A moment bootstrap for the t–J model on the hyperhoneycomb lattice at n = 1/4

Spin-½ electrons move on an infinite three-dimensional lattice with sites A, B, C and D in each cell, and the operators c are projected so that no site is doubly occupied. Each cell's bonds, with the far end's cell offset in brackets, are of two types:
  α (zigzag chains): A–B, C–D, B–A(1,0,0), D–C(0,1,0)
  β (between chains): B–C, D–A(0,0,1)
Each site has three bonds.

  H = Σ_bonds [−t T_ij + J(S_i·S_j − (1/4) n_i n_j)],

with T_ij = Σ_σ (c†_iσ c_jσ + h.c.), n_i = n_i↑ + n_i↓ and S_i the spin at i. Here t = 1 and J = 0.4. There are n = 1/4 electrons per site, or 1 per cell, and e is the ground-state energy per site. Which families of operators raise the lower bound on e most?

Bounds on e are rounded outwards (lower ones down, upper ones up), and a tiny safety margin can shift even round values. Gaps and percentages come from the rounded bounds.

For any operators O_a, the matrix ⟨O_a† O_b⟩ is positive semidefinite. The expectation values (moments) of a ground state averaged over the symmetries of H obey this. So the least energy of all symmetric moments that do, and that have the given density, is a lower bound, which a sum of squares certifies. Sites are named by position, so B100 is site B of cell (1,0,0). The equation of motion
  [c↑(A101), H] = −[c↑(B001) + c↑(D100) + c↑(B101)] − 0.1 [n(B001) + n(D100) + n(B101)] c↑(A101) + 0.2([S(B001) + S(D100) + S(B101)]·σ c(A101))↑ + 0.5 n(A101) [c↑(B001) + c↑(D100) + c↑(B101)] − (S(A101)·σ [c(B001) + c(D100) + c(B101)])↑
suggests which O to try, with σ the Pauli matrices.

Positive density matrices on single bonds, kept throughout, give e ≥ −0.7501. At that optimum the amplitudes g = ⟨c†_i↑ c_j↑⟩ around a site have Σg² = 3 × 0.125² ≈ 0.047, within Pauli's limit ⟨n↑⟩(1 − ⟨n↑⟩) = 0.125 × 0.875 ≈ 0.109. Operators are taken from windows: those of radius 0 to 4, counted in bonds, around the site A000 hold 1, 4, 10, 22 and 46 sites. Taking as O every c_i and c†_i in the largest window gives −0.6619. That optimum has Σg² = 3 × 0.107² ≈ 0.034. The site is empty, spin up or spin down with probabilities 0.750, 0.125 and 0.125, and Cauchy–Schwarz limits Σg² to 0.750 × 0.125 ≈ 0.094. With windows of radius 0, 1, 2, 3 and 4 this bound is −0.7501, −0.7501, −0.7002, −0.6664 and −0.6619.

Upper bounds come from trial states. Uncorrelated sites, filled at random, have energy −3/320. A Fermi sea with one fixed spin direction on each site (a net spin of 0.12 per site) gives e ≤ −0.5616. Separate rods holding 5/6 of the bonds, in matrix-product states of bond dimension 50, give e ≤ −0.5155. A gap is the distance from a lower bound to −0.5616, relative to the energy −3/320 + 0.5616 ≈ 0.5522 gained over the uncorrelated sites.

Each round now tries every remaining family and keeps the best. One-site operators fill the window of radius 4, and the others that of radius 3, which has 21 bonds. Here a pair i, j is a bond; a triple i, j, k is any three connected sites; l is two bonds from i; ñ_i = n_i − 2/3. Adjoints and all spin components are included. The 5-site ρ is the density matrix of the sites B000 C000 D000 B010 C010. A ground state also has ⟨[H, O]⟩ = 0, which is tried for number-conserving O of low degree whose equation needs no new moments. Trials above a size limit were skipped. Each entry is the rise of the rounded lower bound, in percent of the distance 0.1003 from −0.6619 to the upper bound, and 0 stands for anything under 0.05.
family | new moments at first | round 1 | round 2 | round 3
{n_i, S_i, c†_i c_j} | 432 | 4.9 | 7.1 | 0
c_i c_j | 72 | 0 | 0 | 0
ñ_i c_j | 277 | 16.0 | 9.8 | kept
S_i c_j | 397 | 36.3 | kept | kept
S_i S_j | 106 | 0 | 0 | 0
c_i c_j c_k | 380 | 0 | 0 | 0.1
c_i c_l | 151 | 0 | 0 | 0.3
ñ_i c_l | 495 | 4.8 | 0.9 | not tried
S_i c_l | 748 | 12.3 | not tried | not tried
S_i S_l | 221 | 0 | 0 | 0.1
5-site ρ | 319 | 12.1 | 8.2 | 0.7
⟨[H, O]⟩ = 0 | 0 | no equations | no equations | 0
Most of what 5-site ρ offered in round 2 is also supplied by ñ_i c_j. Most of what {n_i, S_i, c†_i c_j} offered in round 2 is also supplied by ñ_i c_j.

In the ladder each row adds to those above it. The last columns are some uncertified means at one optimum. Sums and limits use their unrounded values.
added | moments | largest matrix | seconds for this solve alone | lower bound | gap | T_ij on α | S_i·S_j on α | n_i n_j on α | T_ij on β | S_i·S_j on β | Σg² | its Cauchy–Schwarz limit
bonds only | 7 | 2 | <0.1 | −0.7501 | 34% | 0.500 | 0.000 | 0.000 | 0.500 | 0.000 | 0.047 | 0.094
c_i | 75 | 46 | <0.1 | −0.6619 | 18% | 0.427 | −0.028 | 0.037 | 0.427 | −0.028 | 0.034 | 0.094
S_i c_j | 472 | 88 | 1 | −0.6255 | 12% | 0.411 | −0.004 | 0.042 | 0.411 | −0.004 | 0.032 | 0.094
ñ_i c_j | 952 | 130 | 2 | −0.6157 | 9.8% | 0.410 | 0.004 | 0.023 | 0.410 | 0.004 | 0.031 | 0.094
5-site ρ | 1205 | 130 | 3 | −0.6150 | 9.7% | 0.409 | 0.003 | 0.023 | 0.410 | 0.003 | 0.031 | 0.094

From the bound −0.6150 after round 3, leaving out c_i costs 0.0480; S_i c_j costs 0.0195; ñ_i c_j costs 0.0023; 5-site ρ costs 0.0007.

The gap 0.0534 of the best bound splits among the terms of H by the difference of their uncertified means:
term | coefficient per site | mean in the bound | in the best trial state | part of the gap
T_ij on α bonds | −1 | 0.4087 | 0.3711 | 0.0376
S_i·S_j on α bonds | 0.4 | 0.0030 | 0.0070 | 0.0016
T_ij on β bonds | −0.5 | 0.4096 | 0.3810 | 0.0143
Three smaller terms, not listed, make up −0.0001.

Result: −0.6150 ≤ e ≤ −0.5616, a gap of 9.7%.